Rydberg blockade on a king's graph with vacancies (12 atoms), at detuning Δ = 6

12 atoms sit on a square grid of spacing 1 (dots are empty):
  1  2  .  .
  3  4  5  6
  7  .  8  9
 10 11 12  .
A radius of 1.6 blockades 24 pairs: 1–2, 1–3, 1–4, 2–3, 2–4, 2–5, 3–4, 3–7, 4–5, 4–7, 4–8, 5–6, 5–8, 5–9, 6–8, 6–9, 7–10, 7–11, 8–9, 8–11, 8–12, 9–12, 10–11, 11–12. No such pair may be doubly excited. In units of half the Rabi frequency, H = −Σ σˣᵢ − Δk on the allowed configurations, where k counts excited atoms and Δ = 6. Bound the lowest energy E₀.

Bounds, including those on Hψ/ψ, ⟨k⟩ and the cliques' levels, are rounded outwards (lower ones down, upper ones up). Widths come from the printed bounds.

Keeping the blockade only inside the cliques {1,2,3,4}, {5,6,8,9}, {7,10,11}, {12} enlarges the space, which can only lower the energy. Each clique is then a superatom whose drive grows as √size, with lowest level −(6 + √(36 + 4×4))/2 > −6.606, −(6 + √(36 + 4×3))/2 > −6.465 and −(6 + √(36 + 4×1))/2 > −6.163, so E₀ ≥ −2×6.606 − 6.465 − 6.163 = −25.84.

Off-diagonal elements are ≤ 0, so E₀ ≥ min Hψ/ψ for any ψ > 0 (Barta). The N(k) configurations with k excitations leave at most F(k) atoms free to be excited. Take ψ = 1.65ᵏ. Then Hψ/ψ (last column) is lowest for an excited set that leaves the most free:
k | N | such a set | its free atoms | F | −k/1.65 − 6k − 1.65F ≥
0 | 1 | {} | {1…12} | 12 | −19.8
1 | 12 | {10} | {1…6,8,9,12} | 9 | −21.46
2 | 42 | {6,12} | {1,2,3,4,7,10} | 6 | −23.12
3 | 46 | {6,10,12} | {1,2,3,4} | 4 | −26.42
4 | 9 | {1,5,7,12} | {} | 0 | −26.43
So this ψ gives E₀ ≥ −26.43. From above, ψ = 7.3ᵏ weights the rows by N×53.29ᵏ, mostly k = 3 (8.7%) and k = 4 (91.1%). The unrounded weights give ⟨k⟩ ≥ 3.909, so E₀ ≤ −(6 + 2/7.3)⟨k⟩ ≤ −24.52.

Now let ψ be any function of k. Barta gives E₀ ≥ −26.31 if every ratio r(k) = ψ(k+1)/ψ(k) has F(k)r(k) ≤ 26.31 − 6k − k/r(k−1). Rounding each down:
  r(0) = 26.31/12 → 2.192
  r(1) = (26.31 − 6 − 1/2.192)/9 → 2.205
  r(2) = (26.31 − 12 − 2/2.205)/6 → 2.233
  r(3) = (26.31 − 18 − 3/2.233)/4 → 1.741
and finally 26.31 − 24 − 4/1.741 ≈ 0.012 ≥ 0. This is a tridiagonal eigenproblem with squared off-diagonals (k+1)F(k) = 12, 18, 18, 16. Rayleigh's upper bound replaces F(k) by its mean (k+1)N(k+1)/N(k), giving 12, 2²×42/12 ≈ 14.0, 3²×46/42 ≈ 9.86, 4²×9/46 ≈ 3.13.

Or each excited atom brings its own factor:
atoms | neighbours | factor | true occupation ≈
10 | 10: {7,11} | 3.19 | 0.84
1 | 1: {2,3,4} | 1.67 | 0.37
6 | 6: {5,8,9} | 3.19 | 0.84
12 | 12: {8,9,11} | 5.44 | 0.97
2 | 2: {1,3,4,5} | 1.65 | 0.21
3 | 3: {1,2,4,7} | 1.65 | 0.21
7 | 7: {3,4,10,11} | 3.12 | 0.12
9 | 9: {5,6,8,12} | 0.29 | <0.0001
11 | 11: {7,8,10,12} | 0.29 | <0.0001
5 | 5: {2,4,6,8,9} | 3.12 | 0.12
4 | 4: {1,2,3,5,7,8} | 1.63 | 0.13
8 | 8: {4,5,6,9,11,12} | 0.15 | <0.0001
Of the 110 configurations, none is worse than the first of these three:
  {2,7,8} excited, none free: −18 − 1/1.65 − 1/3.12 − 1/0.15 ≥ −25.594
  {3,8,10} excited, none free: −18 − 1/1.65 − 1/0.15 − 1/3.19 ≥ −25.587
  {2,8,10} excited, none free: −18 − 1/1.65 − 1/0.15 − 1/3.19 ≥ −25.587
So E₀ ≥ −25.594, against −26.43 with one factor.

Barta's and Rayleigh's bounds, each optimized separately, with parameters counted after symmetry and widths relative to the 1.1776 that driving provably gains below −24:
  ψ(k), from the two tridiagonal eigenvalues (4 parameters): [−26.3002, −24.5481], 149%
  a factor per excited atom (12 parameters): [−25.4224, −25.1455], 24%
  × a function of k (15 parameters): [−25.4051, −25.1457], 22%
  × a factor per free atom (24 parameters): [−25.2072, −25.1767], 2.6%
  × pair factors at distance 2 in the blockade graph (43 parameters, 0.1 s): [−25.2025, −25.1770], 2.2%
  eigenvector (all 110 configurations): [−25.1777, −25.1776]

Eigenvectors also give E₀ ≥ −24.2234 at Δ = 5.75 and −26.1352 at 6.25. By concavity in Δ, the ground state's ⟨k⟩ lies between 4(25.1776 − 24.2234) = 3.8168 and 4(26.1352 − 25.1776) = 3.8304. So a measurement finds one of the 9 maximum independent sets with probability ≥ ⟨k⟩ − 3 ≥ 0.8168 (numerically 0.83).